Weighted clusters for the spin-1/2 Heisenberg model in a field on a six-coordinated trigonal net, J = (1, 0.4, 0.5), h = 1

Spins 1/2 sit on an infinite six-coordinated trigonal net. Its 3D cell has three sites (A1 to A3), and A1(1,0,0) is A1 shifted by (1,0,0) cells. Each cell's nine bonds form three symmetry classes:
class 1, J₁ = 1: A1–A2, A1–A3, A2–A3 (making triangles)
class 2, J₂ = 0.4: A1–A1(1,0,0), A2–A2(0,0,1), A3–A3(0,1,0) (making chains)
class 3, J₃ = 0.5: A1–A2(−1,1,−1), A1–A3(−1,1,1), A2–A3(1,1,1) (making chains)
H = Σ J Sᵢ·Sⱼ − h Σ Sᶻᵢ counts each bond once, with h = 1 and ħ = 1. Bound the ground-state energy per site, e.

Bounds are rounded outwards (lower ones down, upper ones up). Unless stated otherwise, gaps and percentages come from the printed numbers.

Let c₁, c₂, c₃ be the means of ⟨S·S⟩ over each class and m that of ⟨Sᶻ⟩ over the sites. Then e = c₁ + 0.4 c₂ + 0.5 c₃ − m. Let each bond take the field (5/19)|J| from each end. One bond splits by its total Sᶻ, with levels −0.75, 0.25, −1/76, 39/76 in class 1; −0.3, 0.1, −1/190, 39/190 in class 2; −0.375, 0.125, −1/152, 39/152 in class 3. Term by term, e ≥ −0.75 − 0.3 − 0.375 = −1.4250.

Any state bounds e from above. These repeat a unit along the given cell vectors, perhaps with commuting or disjoint gates on top, so that interval arithmetic can evaluate them on the infinite lattice.
optimized unit | repeated by | e ≤
twelve unentangled spins | (1,1,1) (1,−1,1) (1,−1,−1) | −0.3652
twelve spins with 36 commuting gates exp(−iθSᶻSᶻ), one a bond, in local axes | (1,1,1) (1,−1,1) (1,−1,−1) | −0.4540
two 12-site clusters | (2,0,0) (0,2,0) (0,0,2) | −0.4460
two 12-site clusters joined by six 4-site gates | (2,0,0) (0,2,0) (0,0,2) | −0.4568

For Anderson's cluster bound, spread one cell's total couplings, 3 for c₁, 1.2 for c₂, 1.5 for c₃ and −3 for m, over the matching terms in a cluster, to make an operator W. Averaged over its symmetry copies, ⟨W⟩ = 3e in the ground state, so e ≥ λ/3 for its lowest eigenvalue λ. The weights can be tuned, and other terms added with weights that cancel over equivalent places, since neither changes that average. These are six of 50 clusters tried with tuned weights, each the best trade-off of bound and simplicity in its size range, except V, picked as a weaker contrast:
I, A1 with five of its six neighbours: A1, A2, A3, A3(−1,1,1), A1(−1,0,0), A2(−1,1,−1)
II, A1 with its six neighbours and one further site: A1, A2, A3, A3(−1,1,1), A1(−1,0,0), A1(1,0,0), A2(−1,1,−1), A3(0,1,0)
III, A1 with its six neighbours and three further sites: A1, A2, A3, A3(−1,1,1), A1(−1,0,0), A1(1,0,0), A2(−1,1,−1), A2(−1,0,0), A3(0,1,1), A3(−1,0,0)
IV, a pentagon with seven of its 19 neighbours: A1, A1(1,0,0), A3(0,1,1), A2(−1,0,0), A1(−1,0,0), A2, A3, A3(−1,0,0), A1(0,1,1), A2(0,1,1), A3(−1,1,1), A2(−1,1,−1)
V, a hexagon with six of its 24 neighbours: A1, A1(1,0,0), A3(0,1,1), A3(0,2,1), A2(−1,1,0), A2(−1,1,−1), A2, A1(0,1,1), A3(−1,1,0), A3, A1(−1,1,0), A2(0,1,1)
VI, a pentagon with eight of its 19 neighbours: A1, A1(1,0,0), A3(0,1,1), A2(−1,0,0), A1(−1,0,0), A2, A3, A3(−1,0,0), A1(0,1,1), A2(0,1,1), A3(−1,1,1), A3(0,0,1), A2(−1,1,−1)

The table has certified lower bounds on e, with the number of free weights in brackets. The gap is from a row's best bound to the best trial state's energy, relative to that energy's magnitude, 0.4568.
cluster | sites | bonds by class | equal weights | tuned weights | added pair terms | added three-site terms | gap | seconds
I | 6 | 3+1+2 | −0.8046 | −0.6155 (8) | −0.6132 (14) | −0.6132 (16) | 34% | 0.3
II | 8 | 3+3+2 | −0.8234 | −0.5881 (12) | −0.5688 (28) | −0.5658 (42) | 24% | 1
III | 10 | 6+2+4 | −0.7121 | −0.5826 (18) | −0.5611 (54) | −0.5560 (112) | 22% | 10
IV | 12 | 9+2+4 | −0.7308 | −0.5781 (23) | −0.5591 (77) | not run | 22% | 10
V | 12 | 9+3+3 | −0.7414 | −0.6306 (5) | −0.6292 (9) | −0.6291 (11) | 38% | 3
VI | 13 | 9+3+4 | −0.7394 | −0.5748 (25) | not run | not run | 26% | 10
On III, tuned weights close 51% of the gap from −0.7121, added pair terms 8.4% and added three-site terms 2.0%. The 10 sites of III beat the 12 of V by 0.0731.

Number the sites of II from 1 to 8. Each row's terms share its weight evenly.
for | terms | equal weight | mean in a ground state of that W | tuned weight
c₁ | 1–2 | 1 | −0.136 | 1.151
c₁ | 1–3 | 1 | 0.010 | 1.179
c₁ | 2–3 | 1 | −0.571 | 0.67
c₂ | 1–5 | 0.4 | −0.269 | 0.582
c₂ | 1–6 | 0.4 | −0.269 | 0.582
c₂ | 3–8 | 0.4 | −0.393 | 0.036
c₃ | 1–4 | 0.75 | −0.434 | 0.75
c₃ | 1–7 | 0.75 | −0.434 | 0.75
m | 1 | −0.375 | −0.289 | −1.615
m | 2 | −0.375 | 0.231 | −0.248
m | 3 | −0.375 | −0.105 | −0.286
m | 4 | −0.375 | 0.418 | −0.246
m | 5 | −0.375 | 0.482 | −0.176
m | 6 | −0.375 | 0.482 | −0.176
m | 7 | −0.375 | 0.418 | −0.245
m | 8 | −0.375 | 0.363 | −0.008
Equal weights let m be −0.289 on site 1 but 0.482 on the equivalent site 6. Tuning gives these two terms the weights −1.6 and −0.18, and both means become 0.134 in a mixture of the tuned W's lowest states. For total Sᶻ = 0, 1, 2, 3, 4, W's lowest levels are −1.7640, −1.7642, −1.7643, −1.7501, −0.0750, and no other sector goes below the least of them. With these rounded weights, interval Cholesky factorization proves W ≥ −1.7643, so e ≥ −0.5881.

That optimum still tells apart operators that the lattice makes equivalent. Added terms equalize the sets (a), (b) and (c) in turn, each the best of up to four tried, using three of the 16 further free weights.
set | added terms | mean just before its turn | weight
(a) | SˣSˣ + SʸSʸ on 4–5 | 0.193 | 0.207
(a) | SˣSˣ + SʸSʸ on 7–8 | −0.051 | −0.207
(b) | Sᶻ₄Sᶻ₅ | 0.134 | 0.167
(b) | Sᶻ₇Sᶻ₈ | −0.056 | −0.167
(c) | SˣSˣ + SʸSʸ on 1–8 | −0.023 | −0.148
(c) | SˣSˣ + SʸSʸ on 2–6 | 0.073 | 0.148
The 16 earlier weights are now 1.136, 1.206, 0.658, 0.582, 0.461, 0.157, 0.752, 0.748, −1.589, −0.236, −0.34, −0.233, −0.169, −0.147, −0.234, −0.052. With this rounding, W ≥ −1.7204, so e ≥ −0.5735, a gain of 0.0146. With unrounded weights, the three steps bring 40%, 43% and 17% of the gain. The table's −0.5688 comes from a separate certificate, with all 28 free weights tuned to seven decimals.

The best lower bound is the table's entry for III with added three-site terms, whose certificate isn't printed. So −0.5560 ≤ e ≤ −0.4568, which is 0.0916 to 0.1908 below the unentangled state's −0.3652. Diagonalizing 12 sites with periods (1,0,1) (1,−2,−1) (0,1,−1) gives an uncertified −0.4494, which the upper bound rules out for the infinite lattice.
uncertified mean | optimum of cluster III | best trial state | difference × coefficient in e
c₁ | −0.2084 | −0.2166 | −0.0082
c₂ | −0.1984 | −0.0894 | 0.0436
c₃ | −0.2677 | −0.0924 | 0.0877
m | 0.1344 | 0.1583 | −0.0239
The last column adds up to 0.0992, which is cluster III's gap.

Retuning cluster IV, without added terms, at other values of h gives these bounds, beside its uncertified means:
h | e ≥ | c₁ | c₂ | c₃ | m
0.25 | −0.5094 | −0.21 | −0.30 | −0.33 | 0.04
0.5 | −0.5244 | −0.21 | −0.29 | −0.31 | 0.08
0.75 | −0.5478 | −0.21 | −0.27 | −0.29 | 0.11
1.25 | −0.6151 | −0.20 | −0.23 | −0.25 | 0.16
1.5 | −0.6578 | −0.19 | −0.21 | −0.23 | 0.18
2 | −0.7572 | −0.14 | −0.17 | −0.20 | 0.22
Used as a trial state at another h, the original ground state has energy e + (−m)(h − 1), which can't be below that row's bound. Since e ≤ −0.4568, h = 2 gives m ≤ (−0.7572 + 0.4568)/(−1) ≤ 0.301 and h = 0.25 gives m ≥ (−0.5094 + 0.4568)/0.75 ≥ −0.071.